Sharing out the kinetic energy in He₂H₂⁵⁺ as an evenly spaced chain

Nuclei 1–4, of charges 1, 2, 2, 1, are fixed on the z axis at 0, 1.2, 2.4 and 3.6. An electron in ℝ³, at distances r₁, …, r₄ from them, has H = −½Δ − 1/r₁ − 2/r₂ − 2/r₃ − 1/r₄ in atomic units. How well do fragments of fewer than 4 nuclei bound its ground energy E from below?

Bounds are rounded outwards (lower ones down, upper ones up). Gaps, and the percentages of them closed, come from the printed bounds.

The point group D∞h makes the sites within {1,4} and {2,3} equivalent. The distances are
site | to 1 | to 2 | to 3 | to 4
1 | 0 | 1.2 | 2.4 | 3.6
2 | 1.2 | 0 | 1.2 | 2.4

If H is an average of Hamiltonians with charges on fewer sites, E is at least the average of their ground energies, since H's ground state is a trial state for each of these fragments. If each fragment's weight is shared among its images under D∞h, it's enough to match the total charges 2 on {1,4} and 4 on {2,3}. Single atoms do best with charge 6 each and the weights 1/3 and 2/3, which gives E ≥ −18. For more sites, a search with linear programs picks weights, and charges in steps of 0.5. Pairs are certified in spheroidal coordinates, larger fragments by Birman–Schwinger.

With nearest-neighbour pairs:
−½Δ − 3/r₁ − 3/r₂ (sites 1.2 apart) ≥ −7.520, weight 2/3
−½Δ − 3/r₂ − 3/r₃ (sites 1.2 apart) ≥ −7.520, weight 1/3
The charges add up: (2/3)(3) = 2 on {1,4}; (2/3)(3) + (1/3)(6) = 4 on {2,3}. So E ≥ −(2/3)(7.520) − (1/3)(7.520) ≥ −7.520.

With all pairs:
−½Δ − 3/r₁ − 3/r₃ (sites 2.4 apart) ≥ −5.794, weight 2/3
−½Δ − 3/r₂ − 3/r₃ (sites 1.2 apart) ≥ −7.520, weight 1/3
The charges add up: (2/3)(3) = 2 on {1,4}; (2/3)(3) + (1/3)(6) = 4 on {2,3}. So E ≥ −(2/3)(5.794) − (1/3)(7.520) ≥ −6.370.

With triples:
−½Δ − 2/r₁ − 1.5/r₂ − 2/r₃ (sites 1.2, 2.4, 1.2 apart) ≥ −4.639, weight 1/2
−½Δ − 2/r₁ − 2/r₂ − 2.5/r₃ ≥ −6.095, weight 1/2
The charges add up: (1/2)(2) + (1/2)(2) = 2 on {1,4}; (1/2)(3.5) + (1/2)(4.5) = 4 on {2,3}. So E ≥ −(1/2)(4.639) − (1/2)(6.095) ≥ −5.367.

All 4 nuclei together, with 20 Sturmian shells each, give −5.2449 ≤ E ≤ −5.2394 in 0.4 s. Gaps are measured from −5.2394.
fragments | site sets tried | lower | gap/(−E) | previous gap closed | added time
atoms | 2 | −18 | 244% | – | –
nearest-neighbour pairs | 2 | −7.520 | 44% | 82% | 40 ms
all pairs | 4 | −6.370 | 22% | 50% | 0.2 s
triples | 2 | −5.367 | 2.4% | 89% | 2.6 s

By weight, the chosen pairs are 2.00 apart, against 2.00 over all 6 pairs. Searching again without one pair and its equivalents takes −6.370 to −8.835 for {2,3} and −6.793 for {1,3}. The pair bound lets each fragment choose its own state, with these uncertified moments:
state | ⟨−½Δ⟩ | ⟨1/r⟩ at 1,4 | ⟨1/r⟩ at 2,3
{1,3}, charges 3, 3 | 4.30 | 1.68 | 1.68
{2,3}, charges 3, 3 | 4.01 | – | 1.92
all 4 | 2.2 | 0.604 | 1.55
On average they pay 4.20 of kinetic energy for 10.6 of attraction, where the real state pays 2.2 for 7.4.

The nuclei repel by at least 8.611, so the −7.520 from nearest-neighbour pairs, unlike the atoms' bound, puts this geometry above −2, the energy of He⁺ and 3 distant bare nuclei.